Building the Kantorovich potential of six electrons on 12 sites of a kagome lattice

A finite lattice model has six electrons, at most one per site. Along two unit vectors at 60°, the sites are A (0,0), B (1,0), C (2,0), D (3,0), E (0,1), F (2,1), G (1,2), H (2,2), J (3,2), K (4,2), L (2,3), M (2,4):

  A B C D
   E   F
      G H J K
         L
          M

The gate-screened pair energy 120(1/r − 1/√(r² + 4)) is rounded to w = 66, 24, 18, 9, 7, 5, 4, 3, 3, 2, 1 at squared distances r² = 1, 3, 4, 7, 9, 12, 13, 16, 19, 21, 28. The mean occupations are ρ = A 0.2, B 0.4, C 0.6, D 0.6, E 0.4, F 0.8, G 0.7, H 0.7, J 0.5, K 0.3, L 0.5, M 0.3. A plan is a mixture of configurations (lists of occupied sites) with these means, and V is the least mean repulsion of any plan. No quantum state with these occupations has less.

The pair energies are
   B  C  D  E  F  G  H  J  K  L  M
A 66 18  7 66  9  9  5  3  1  3  1
B    66 18 66 24 18  9  5  3  4  2
C       66 24 66 24 18  9  5  7  3
D           9 66 18 24 18  9  9  4
E             18 24  9  4  2  5  3
F                66 66 24  9 18  7
G                   66 18  7 24  9
H                      66 18 66 18
J                         66 66 24
K                            24 18
L                               66

Given any potential u on the sites, call a configuration's repulsion minus its sum of u its net energy. If c is the lowest of the 924 net energies, averaging gives V ≥ c + Σ u_i ρ_i. Start from the Hartree potential Σ_{j≠i} w_ij ρ_j, rounded: u = A 88, B 134, C 172, D 151, E 103, F 216, G 169, H 209, J 158, K 86, L 151, M 81. The lowest is ACFGJM, with c = 290 − 88 − 172 − 216 − 169 − 158 − 81 = −594, so V ≥ −594 + 948.2 = 354.2.

If every lowest configuration has at most k electrons in a set S, but ρ(S) > k, raising u on S by δ gains δ(ρ(S) − k), until a fuller configuration ties. Each step scans many sets for an S with a large gain. It lists the configurations that are lowest, then one that ties with them soonest and its present net energy.
1. S = CDEFGH has ρ = 3.8 but gets 3 from ACFGJM. CEFHKM has 4 there, at 284 − 172 − 103 − 216 − 209 − 86 − 81 = −583, so δ = 11. Now u = (88, 134, 183, 162, 114, 227, 180, 220, 158, 86, 151, 81), c = −627, V ≥ 363.
2. S = FGH has ρ = 2.2 but gets 2 from ACFGJM, CEFHKM. ACFGHK has 3 there, at 387 − 88 − 183 − 227 − 180 − 220 − 86 = −597, so δ = 30. Now u = (88, 134, 183, 162, 114, 257, 210, 250, 158, 86, 151, 81), c = −687, V ≥ 369.
3. S = BDEFGHJ has ρ = 4.1 but gets 3 from ACFGHK, ACFGJM, CEFHKM. BDFGJM has 5 there, at 321 − 134 − 162 − 257 − 210 − 158 − 81 = −681, so δ = 6/2 = 3. Now u = (88, 137, 183, 165, 117, 260, 213, 253, 161, 86, 151, 81), c = −696, V ≥ 372.3.
4. S = DHL has ρ = 1.8 but gets at most 1 from ACFGHK, ACFGJM, BDFGJM, CEFHJM, CEFHKM. BDFGKL has 2 there, at 317 − 137 − 165 − 260 − 213 − 86 − 151 = −695, so δ = 1. Now u = (88, 137, 183, 166, 117, 260, 213, 254, 161, 86, 152, 81), c = −697, V ≥ 373.1.
5. S = FGHJL has ρ = 3.2 but gets at most 3 from ACFGHK, BDFGJM, BDFGKL, CDEGHJ, CEFHJM, CEFHKL, CEFHKM. ACFGJL has 4 there, at 364 − 88 − 183 − 260 − 213 − 161 − 152 = −693, so δ = 4. Now u = (88, 137, 183, 166, 117, 264, 217, 258, 165, 86, 156, 81), c = −709, V ≥ 373.9.
6. S = ADHLM has ρ = 2.3 but gets 2 from ACFGHK, ACFGJL, BDFGJL, BDFGJM, BDFGKL, CDEGHJ, CEFHJM, CEFHKL. ACDGHJ has 3 there, at 369 − 88 − 183 − 166 − 217 − 258 − 165 = −708, so δ = 1. Now u = (89, 137, 183, 167, 117, 264, 217, 259, 165, 86, 157, 82), c = −711, V ≥ 374.2.

The lowest configurations can now be mixed into ρ, and such a plan attains the bound:
probability | configuration | repulsion | sum of u
0.2 | BDFGHM | 415 | 1126
0.2 | CEFHKL | 355 | 1066
0.1 | ACDGHJ | 369 | 1080
0.1 | ACFGJL | 364 | 1075
0.1 | BDFGJL | 396 | 1107
0.1 | BDFGKL | 317 | 1028
0.1 | CDEGHJ | 397 | 1108
0.1 | CEFHJM | 359 | 1070
Hence V = 0.2·415 + 0.2·355 + 0.1·369 + 0.1·364 + 0.1·396 + 0.1·317 + 0.1·397 + 0.1·359 = 374.2, which is 100.08 below the mean field, Σ_{i<j} w_ij ρ_i ρ_j = 474.28. Relative to that 100.08, the gap was 20% initially, 11% after step 1, 1.9% after step 3 and 0.30% after step 5.

An error in the potential leaves the bound valid, at this price:
change | a lowest configuration | change in c | change in Σ u_i ρ_i | loss
u_F + 5 | ACFGHK | −5 | 4 | 1
u_F − 5 | ACDGHJ | 0 | −4 | 4
u_C + 5 | ACDGHJ | −5 | 3 | 2
u_C − 5 | BDFGHM | 0 | −3 | 3
u_L + 5 | ACFGJL | −5 | 2.5 | 2.5
u_L − 5 | ACDGHJ | 0 | −2.5 | 2.5
u_K + 5 | ACFGHK | −5 | 1.5 | 3.5
u_K − 5 | ACDGHJ | 0 | −1.5 | 1.5